Ground-state energy of soft matter in 3 dimensions with the flat-topped repulsion exp(−(r/1.3)⁵)

Identical classical particles lie in 3 dimensions at mean density 1, with the pair energy v(r) = exp(−(r/1.3)⁵). They may coincide. Bound e₀, the infimum of the energy per particle e over all periodic configurations, with any cell and any number of particles in it.

Bounds are rounded outwards (lower ones down, upper ones up). Unless stated otherwise, gaps come from the printed bounds.

Poisson summation gives, for any smooth and rapidly falling radial h,
e = [ĥ(0) − h(0)]/2 + ½ Σ n (v − h)(r) + ½ Σ m ĥ(k),
where n is the mean number of partners at distance r, m ≥ 0 is the Bragg intensity at |k| > 0 (1 for each reciprocal vector of a lattice), and transforms use exp(−2πik·x). The first term is Cohn and Kumar's bound if h ≤ v and ĥ ≥ 0. Numerically v̂(0) = 8.223, and v̂ dips to −0.37 at k = 0.70, so h = v isn't allowed. The bcc crystal has its first Bragg shell at 1.122, and putting that at the dip would take (1.122/0.70)³ = 4.1 particles per site.

The best trial crystal from a wider scan, and four of its rivals, with each pair on a site costing v(0) = 1. Both v and e use the unrounded r, and e covers all shells, with the tail bounded.
crystal | per site | first three r (n) on other sites | v(r) | e, at most
fcc | 4 | 1.782 (48), 2.52 (24), 3.086 (96) | 0.00793, 1.3×10⁻¹², <10⁻¹² | 1.6904
ideal hcp | 4 | 1.782 (48), 2.52 (24), 2.91 (8) | 0.00793, 1.3×10⁻¹², <10⁻¹² | 1.6904
bcc | 4 | 1.732 (32), 2 (24), 2.828 (48) | 0.0150, 0.000181, <10⁻¹² | 1.743
fcc | 3 | 1.619 (36), 2.289 (18), 2.804 (72) | 0.0501, 4.4×10⁻⁸, <10⁻¹² | 1.901
ideal hcp | 3 | 1.619 (36), 2.289 (18), 2.644 (6) | 0.0501, 4.4×10⁻⁸, <10⁻¹² | 1.901
Thick alternating slabs of two crystals do better: fcc with 4 per site (volume 0.97 per particle, e ≤ 1.74184) and fcc with 3 per site (volume 1.19 per particle, e ≤ 1.32909). The lever rule gives them 19/22 and 3/22 of the particles, so e₀ ≤ 1.6856.

A certificate of degree 3. With x = 0.4πr² and y = πk²/0.4, the transform takes x, x², x³ times e⁻ˣ to 1.5 − y, 3.75 − 5y + y², 13.125 − 26.25y + 10.5y² − y³ times 0.4^(−3/2) e⁻ʸ. So
h = (0.9986 + 0.1307x + 0.1186x² − 0.04735x³) e⁻ˣ has
ĥ = 0.4^(−3/2) (1.01793125 + 0.5192375y − 0.378575y² + 0.04735y³) e⁻ʸ.
Interval arithmetic proves h ≤ v and ĥ ≥ 0. It's nearly tight at r = 0 (v = 1.000, h = 0.9986), r = 1.75 (v = 0.01203, h = 0.01192) and k = 0.77 (ĥ = 0.00030). With ĥ(0) = 4.0237 it gives e₀ ≥ 1.51.

Higher degrees, verified in the same way, with the best of five widths. Gaps are relative to the upper bound. The shells (uncertified) are the first with a weight over 0.001 in the relaxed optimum, the cheapest n, m ≥ 0 that obey Poisson's formula to that degree. No configuration need have them.
degree | x/πr² | r (n) | k (m) | lower bound | gap | seconds (for that width)
3 | 0.4 | 0 (2.46), 1.754 (51.2) | 0.768 (14.9) | 1.519 | 9.9% | 0.08
7 | 0.4 | 0 (2.6), 1.753 (48.7), 2.944 (122) | 0.746 (13.5), 1.255 (34.5) | 1.582 | 6.1% | 0.1
15 | 0.4 | 0 (2.62), 1.753 (48.5), 2.875 (91.5) | 0.744 (13.4), 1.221 (25.3) | 1.5890 | 5.7% | 0.2
27 | 0.4 | 0 (2.62), 1.753 (48.5), 2.872 (90) | 0.744 (13.4), 1.219 (24.9) | 1.5893 | 5.7% | 0.3
41 | 0.8 | 0 (2.62), 1.753 (48.5), 2.872 (89.9) | 0.744 (13.4), 1.219 (24.9) | 1.5893 | 5.7% | 0.6
So 1.5893 ≤ e₀ ≤ 1.6856.

The gap, from unrounded values, shell by shell in the best trial state (within a slab, m is multiplied by its density):
crystal, per site | shell | n or m | share of gap
fcc, 4 | r = 0 | 3 | under 0.1%
fcc, 4 | r = 1.764 | 48 | 1.1%
fcc, 4 | k = 0.694 | 8.25 | 34.5%
fcc, 4 | k = 0.802 | 6.19 | 15.5%
fcc, 3 | r = 0 | 2 | under 0.1%
fcc, 3 | r = 1.716 | 36 | 1.8%
fcc, 3 | k = 0.714 | 6.72 | 1.4%
fcc, 3 | k = 0.824 | 5.04 | 3.1%
The density difference between the slabs, which is intensity near k = 0, supplies 10.7%. Farther shells supply 31.9%.

The last h also proves e₀ ≥ 2.0893ρ − 0.5 at every density ρ. If no two particles are closer than r₀, h ≤ v is only needed beyond it, and degree 41 gives e ≥ 1.6040 for r₀ = 0.1, e ≥ 1.6619 for r₀ = 0.2 and e ≥ 1.7853 for r₀ = 0.3. So no configuration that keeps all particles 0.3 apart can reach e₀.